A ground-state bootstrap for a spin-½ chain of period two with XXX, ZXZ, ZZ and Z terms

Each cell n ∈ ℤ has two spins ½, with Pauli matrices (Xₙ, Yₙ, Zₙ) and (X′ₙ, Y′ₙ, Z′ₙ), and

H = Σₙ [−X′ₙXₙ₊₁X′ₙ₊₁ − 0.5 Z′ₙXₙ₊₁Z′ₙ₊₁ + 0.5 ZₙZ′ₙ + 0.25 Z′ₙ].

Without a trial state, bound ⟨Xₙ⟩ and the energy per cell, e, in every translation-invariant ground state.

Bounds are rounded outwards (lower ones down, upper ones up). Widths and percentages come from the printed bounds.

A ground state is stationary and no local operator A can lower its energy, so ⟨[H, A]⟩ = 0 and ⟨A†[H, A]⟩ ≥ 0. For example,

[H, Xₙ] = 2i(0.5YₙZ′ₙ),
[H, Zₙ] = 2i(X′ₙ₋₁YₙX′ₙ + 0.5Z′ₙ₋₁YₙZ′ₙ),
[H, X′ₙ] = 2i(0.25Y′ₙ + 0.5ZₙY′ₙ − 0.5Z′ₙ₋₁XₙY′ₙ − 0.5Y′ₙXₙ₊₁Z′ₙ₊₁),
[H, Z′ₙ] = 2i(X′ₙ₋₁XₙY′ₙ + Y′ₙXₙ₊₁X′ₙ₊₁).

A semidefinite program over locally translation-invariant density matrices on five spins (ordered 1, 1′, 2, …) gives only ⟨Xₙ⟩ ≥ −1. Each line adds one equation, or the real part of one inequality, rescaled and with its strings translated to the origin. It was picked for its gain and brevity, from up to 12 violated ones tried at that step. Its value at the previous optimum and the program's new bound follow. Any last steps that gained almost nothing are left out.
- A = 3X₁ − iY₁Z′₁: ⟨10Z₁Z′₁ − 2X′₁X₂X′₂ − Z′₁X₂Z′₂⟩ ≤ −6 (was 0.00), and now ⟨Xₙ⟩ ≥ −0.946.

Starting afresh from ⟨Xₙ⟩ ≤ 1:
- A = Y₁Z′₁: ⟨X₁ + Z′₁Z₂ − 2Y₁Y′₁X₂X′₂⟩ = 0 (was 1.00), and now ⟨Xₙ⟩ ≤ 0.948.
- A = 2X₁ − iY₁Z′₁: ⟨5Z₁Z′₁ − 2X′₁X₂X′₂ − Z′₁X₂Z′₂⟩ ≤ −4 (was 0.00), and still ⟨Xₙ⟩ ≤ 0.948.
- A = 3X₁ − iY₁Z′₁: ⟨10Z₁Z′₁ − 2X′₁X₂X′₂ − Z′₁X₂Z′₂⟩ ≤ −6 (was −5.54), and now ⟨Xₙ⟩ ≤ 0.946.

Starting afresh from e ≤ 1.609:
- A = 3Y′₁ − X₁Y′₁: ⟨5Z′₁ − 3X₁Z′₁ + 9Z₁Z′₁ + 12X′₁X′₂ + 6Z′₁Z′₂ − 40X′₁X₂X′₂ − 20Z′₁X₂Z′₂ + 12X₁X′₁X₂X′₂ + 6X₁Z′₁X₂Z′₂⟩ ≤ 0 (was 85.89), and now e ≤ 0.927.
- A = 3Y′₁ + X₁Y′₁: ⟨5Z′₁ + 3X₁Z′₁ + 9Z₁Z′₁ − 12X′₁X′₂ − 6Z′₁Z′₂ − 40X′₁X₂X′₂ − 20Z′₁X₂Z′₂ − 12X₁X′₁X₂X′₂ − 6X₁Z′₁X₂Z′₂⟩ ≤ 0 (was 69.77), and now e ≤ 0.370.
- A = X′₁ + Z₁X′₁ − iZ₁Y′₁: ⟨6Z₁ + 7Z′₁ − 4X₁Z′₁ + 8Z₁Z′₁ − 8X′₁X₂X′₂ − 8Z′₁X₂Z′₂ − 4Z₁X₂Z′₂ − 4Z₁Z′₁X₂Z′₂⟩ ≤ −6 (was 14.28), and now e ≤ 0.110.

The state may be averaged over complex conjugation and over the Pauli strings that commute with H, which settles many equations. With the remaining ones that fit the window (for single strings A within it), and the inequalities of all A on k adjacent spins, the bounds are as follows. Widths are those of e, relative to the estimate |e| ≈ 1.29241 from the trial state below.

spins | k | equations | ⟨Xₙ⟩ | e | width / |e| | time
4 | 1 | 3 | −0.949 to 0.949 | −1.617 to 0.001 | 125% | 0.09 s
5 | 2 | 15 | −0.946 to 0.946 | −1.5714 to −0.493 | 83% | 0.5 s
6 | 3 | 88 | −0.843 to 0.827 | −1.316 to −1.148 | 13% | 12 s

A matrix-product state of bond dimension 32 has ⟨Xₙ⟩ = 0.5734 and proves e ≤ −1.29241. On five spins:

conditions | ⟨Xₙ⟩
equations only | −0.948 to 0.948
equations, k = 1 | −0.948 to 0.948
equations, k = 2 | −0.946 to 0.946
e ≤ −1.29241 only | −1 to 1
equations, k = 2, e ≤ −1.29241 | −0.946 to 0.946

On five spins positivity alone gives e ≥ −1.6085, and commutators raise that to −1.5714, closing about 12% of its gap to −1.29241. Without a trial state, the best bounds are −0.843 ≤ ⟨Xₙ⟩ ≤ 0.827 and −1.316 ≤ e ≤ −1.148. They come from the first table's row for six spins. The programs' certificates are not printed.